Pairing of 64 active spin-½ atoms in shells of a 2:1 prolate trap: quasi-spin bounds

Above two frozen levels, the model keeps six levels at ε = 0, 1, 2, 3, 4, 5 (in model units), with room for Ω = 3, 3, 6, 6, 10, 10 time-reversed pairs. All 64 spin-½ atoms are paired (seniority 0). With p_j pairs in level j, and S₊ = Σ S_j₊ creating a pair in any state,
H = 2 p₂ + 4 p₃ + 6 p₄ + 8 p₅ + 10 p₆ − G S₊S₋, G = 0.06.
Bound the lowest energy E in this sector.

Bounds are rounded outwards (lower ones down, upper ones up), and the terms that go into them to the safe side. Gaps come from the printed numbers, unless stated otherwise.

The levels are quasi-spins 3/2, 3/2, 3, 3, 5, 5, with S_j₊S_j₋ = p_j(Ω_j − p_j + 1). The Fermi sea p = (3, 3, 6, 6, 10, 4) gives E ≤ 186 − 0.06·(3·1 + 3·1 + 6·1 + 6·1 + 10·1 + 4·7) = 182.64. The total quasi-spin is ≤ 19, so its Casimir gives S₊S₋ ≤ 32·7 = 224 and E ≥ 186 − 0.06·224 = 172.56. The state φ that attains 224 fills each level to 16/19, and has energy (16/19)·246 − 13.44 ≤ 193.718.

Schur complement. The state φ draws 32 of 38 places without replacement, so its energy variance is (32·6/37)·[1964/38 − (246/38)²] ≤ 50.7276. Orthogonal to φ the quasi-spin is ≤ 18, so S₊S₋ ≤ 31·6 and H ≥ 186 − 0.06·186 = 174.84. With φ's energy rounded down, the lower root of (193.7178 − E)(174.84 − E) = 50.7276 gives E ≥ 172.454.

Two-level pieces. Write H as a sum of five pieces, each with one step of the spectrum and a share of G, so that E is at least the sum of their minima. With q pairs above level k, a piece is tridiagonal in q, for two quasi-spins that Perron–Frobenius makes maximal.
k | piece | quasi-spins | q | lowest ≥
1 | 2 q − 0.00006 S₊S₋ | 3/2, 35/2 | 29 to 32 | 57.9876
2 | 2 q − 0.00006 S₊S₋ | 3, 16 | 26 to 32 | 51.9887
3 | 2 q − 0.00006 S₊S₋ | 6, 13 | 20 to 26 | 39.9908
4 | 2 q − 0.01752 S₊S₋ | 9, 10 | 14 to 20 | 25.7067
5 | 2 q − 0.0423 S₊S₋ | 14, 5 | 4 to 10 | 4.1355
Piece 1 has diagonal (57.98764, 59.98896, 61.99052, 63.99232) and off-diagonal −0.00006·(√540, √620, √384). Shifted by −57.9876, its pivots are 4.00×10⁻⁵, 1.95, 4.00, 6.0 > 0.
Piece 2 has diagonal (51.98872, 53.98968, 55.99088, 57.99232, 59.994, 61.99592, 63.99808) and off-diagonal −0.00006·(√972, √1400, √1392, √1080, √620, √192). Shifted by −51.9887, its pivots are 2.00×10⁻⁵, 1.83, 4.00, 6.00, 8.01, 10.0, 12 > 0.
Piece 3 has diagonal (39.99088, 41.99112, 43.9916, 45.99232, 47.99328, 49.99448, 51.99592) and off-diagonal −0.00006·(√1512, √2420, √2760, √2592, √2000, √1092). Shifted by −39.9908, its pivots are 8.00×10⁻⁵, 1.93, 4.00, 6.00, 8.00, 10.0, 12 > 0.
Summing all five, E ≥ 179.809.

Barta. No off-diagonal element of H is positive, so E is at least the least local energy Hψ/ψ of any ψ > 0. With the amplitude Π x_j^p_j on each placement of the 32 pairs, Hψ/ψ = Σ 2ε_j p_j − G[32 + (Σ p_j/x_j)(Σ (Ω_j − p_j) x_j)]. For x = 1, 0.819, 0.635, 0.452, 0.269, 0.0864, the five lowest of the 420 fillings p and the highest are
(3, 0, 3, 6, 10, 10): 228 − 0.06·(32 + 173.9143·4.362) ≥ 180.563
(3, 3, 0, 6, 10, 10): 222 − 0.06·(32 + 172.8529·3.81) ≥ 180.565
(3, 3, 6, 6, 10, 4): 186 − 0.06·(32 + 112.8572·0.5184) ≥ 180.569
(3, 1, 2, 6, 10, 10): 226 − 0.06·(32 + 173.5605·4.178) ≥ 180.571
(0, 0, 6, 6, 10, 10): 240 − 0.06·(32 + 175.6387·5.457) ≥ 180.572
(0, 3, 6, 6, 10, 7): 216 − 0.06·(32 + 144.5794·3.2592) ≥ 185.807
So E ≥ 180.563.

Cauchy–Schwarz. Here the hole ordering S₊S₋ = S₋S₊ + 26 does better. With weights w = 0.0177, 0.022, 0.0583, 0.0863, 0.2762, 0.5395 of sum 1, S₋S₊ ≤ Σ S_j₋S_j₊/w_j, so H ≥ Σ f_j(p_j) − 1.56 with convex f_j:
f₁ = −(0.06/0.0177)(p + 1)(3 − p), increments −3.390, 3.390, 10.169
f₂ = 2 p − (0.06/0.022)(p + 1)(3 − p), increments −0.727, 4.727, 10.182
f₃ = 4 p − (0.06/0.0583)(p + 1)(6 − p), increments −0.117, 1.942, 4.000, 6.058, 8.117, 10.175
f₄ = 6 p − (0.06/0.0863)(p + 1)(6 − p), increments 3.219, 4.610, 6.000, 7.390, 8.781, 10.171
f₅ = 8 p − (0.06/0.2762)(p + 1)(10 − p), increments 6.262, 6.697, 7.131, 7.566, …, 10.172
f₆ = 10 p − (0.06/0.5395)(p + 1)(10 − p), increments 9.110, 9.333, 9.555, 9.778, …, 11.112
The 32 smallest increments end at 10.175 (next: 10.182) and give p = (3, 2, 6, 6, 10, 5), so E ≥ 0 − 4.1819 + 24 + 36 + 80 + 46.6635 − 1.56 ≥ 180.921.

The projected BCS state (S₁₊ + 0.8 S₂₊ + 0.61 S₃₊ + 0.41 S₄₊ + 0.22 S₅₊ + 0.058 S₆₊)³²|0⟩/32! has a squared norm of about 7.47×10⁻²⁹, the t³² coefficient of (1 + t)³ (1 + 0.64 t)³ (1 + 0.3721 t)⁶ (1 + 0.1681 t)⁶ (1 + 0.0484 t)¹⁰ (1 + 0.003364 t)¹⁰. It has ⟨p⟩ ≈ 2.99, 2.99, 5.95, 5.89, 9.38, 4.80 and, from unrounded values, Σ 2ε_j⟨p_j⟩ ≤ 188.18326 and ⟨S₊S₋⟩ ≥ 117.44299, so E ≤ 188.18326 − 0.06·117.44299 ≤ 181.1367. Barta's least and greatest local energies Hψ/ψ for a converged ψ > 0 (420 components, 30 ms) give 181.1313 ≤ E ≤ 181.1314, with ⟨p⟩ ≈ 2.99, 2.99, 5.95, 5.89, 9.39, 4.79. That upper bound is a gain of 1.5086 on the sea, of which this projected state misses 0.35%.

The column G = 0.06 gives the gap from each lower bound above to 181.1314, as a share of that gain. The other two use their own gains, and retuned, unrounded bounds.
method | G = 0.015 | G = 0.06 | G = 0.24 | time
Casimir | 3914% | 568% | 69% | <1 ms
Schur | 6548% | 575% | 44% | <1 ms
two-level pieces | 90% | 88% | 9.0% | 0.2 s
Barta | 87% | 38% | 2.2% | 70 ms
Cauchy–Schwarz | 0.18% | 14% | 14% | 0.2 s